Bazley's bounds for two particles on a sphere, with softened dipolar repulsion

Two spin-½ fermions on the surface of a sphere in ℝ³ have H = −½(∇₁² + ∇₂²) + V, with V = 8/(1 + r³) along the chord r, for unit radius. E is the lowest level of symmetry ¹Fᵉ, whose states are functions of r times (ζ₁z₂ − ζ₂z₁)(ζ₁² − ζ₂²), with ζ = x + iy.

Bounds are rounded outwards (lower ones down, upper ones up). Gaps come from the printed numbers.

Write the state as f(r) times the free state with orbital momenta 1 and 3. On f, H = 7 + K + V, and means ⟨…⟩ have the weight r⁵(4 − r²)² on [0, 2]. Here Krᵏ = ¼k(k + 10) rᵏ − k(k + 4) rᵏ⁻², so Kr² = −12 + 6r² and Kr⁴ = −32r² + 14r⁴. ⟨Krᵏ⟩ = 0 and ⟨r⟩ = 320/231 give ⟨r²⟩ = 2, ⟨r³⟩ = 1280/429, ⟨r⁴⟩ = 32/7, ⟨r⁵⟩ = 1024/143, ⟨r⁶⟩ = 80/7, ⟨r⁷⟩ = 4096/221, ⟨r⁸⟩ = 640/21, ⟨r⁹⟩ = 16384/323 and ⟨r¹¹⟩ = 327680/2261.

K has eigenfunctions f₀ = 1, f₁ = 1 − (1/2)r² and f₂ = 1 − (7/6)r² + (7/24)r⁴, at 0, 6 and 14, and ⟨f₁²⟩ = ⟨1 − r² + (1/4)r⁴⟩ = 1 − 2 + 8/7 = 1/7 and ⟨f₂²⟩ = ⟨1 − (7/3)r² + (35/18)r⁴ − (49/72)r⁶ + (49/576)r⁸⟩ = 1 − 14/3 + 80/9 − 70/9 + 70/27 = 1/27. If P projects on the first n, Schwarz's inequality gives Bazley's V ≥ P(PV⁻¹P)⁻¹P. K plus this smaller operator is an n × n matrix with all other levels untouched, so its levels are lower bounds. V⁻¹ = (1 + r³)/8 needs
⟨f₀|1 + r³|f₀⟩ = ⟨1 + r³⟩ = 1 + 1280/429 = 1709/429
⟨f₀|1 + r³|f₁⟩ = ⟨1 − (1/2)r² + r³ − (1/2)r⁵⟩ = 1 − 1 + 1280/429 − 512/143 = −256/429
⟨f₁|1 + r³|f₁⟩ = ⟨1 − r² + r³ + (1/4)r⁴ − r⁵ + (1/4)r⁷⟩ = 2353/3927
⟨f₀|1 + r³|f₂⟩ = ⟨1 − (7/6)r² + r³ + (7/24)r⁴ − (7/6)r⁵ + (7/24)r⁷⟩ = 256/7293
⟨f₁|1 + r³|f₂⟩ = ⟨1 − (5/3)r² + r³ + (7/8)r⁴ − (5/3)r⁵ − (7/48)r⁶ + (7/8)r⁷ − (7/48)r⁹⟩ = −18176/138567
⟨f₂|1 + r³|f₂⟩ = ⟨1 − (7/3)r² + r³ + (35/18)r⁴ − (7/3)r⁵ − (49/72)r⁶ + (35/18)r⁷ + (49/576)r⁸ − (49/72)r⁹ + (49/576)r¹¹⟩ = 197485/1247103.
Normalized, V⁻¹ ≈ [[0.4980, −0.1974, 0.02280], [−0.1974, 0.5243, −0.2254], [0.02280, −0.2254, 0.5344]], which is inverted before rounding.
n = 1 gives the level 8/(1709/429) ≈ 2.008 < 6, so E − 7 ≥ 2.008.
For n = 2, inverting and adding K gives [[2.3603, 0.8885], [0.8885, 8.2418]], with lowest eigenvalue 5.30105 − √(2.94075² + 0.8885²) ≈ 2.229 < 14, so E − 7 ≥ 2.229.
For n = 3, inverting and adding K gives [[2.410, 1.054, 0.342], [1.054, 8.791, 1.132], [0.342, 1.132, 16.334]], with lowest eigenvalue 2.239 < 24, so E − 7 ≥ 2.238.

Rayleigh–Ritz in the same functions gives upper bounds. Here are the bounds on E − 7, with gaps relative to V's shift of this level, about 2.24.
n | lower | upper | gap
1 | 2.008 | 2.416 | 18%
2 | 2.229 | 2.242 | 0.58%
4 | 2.239117 | 2.239155 | 0.0017%
8 | 2.23914985 | 2.23915016 | 1.4×10⁻⁵%
16 | 2.23915014651 | 2.23915014654 | 1.3×10⁻⁹%
Altogether 9.23915014651 ≤ E ≤ 9.23915014654.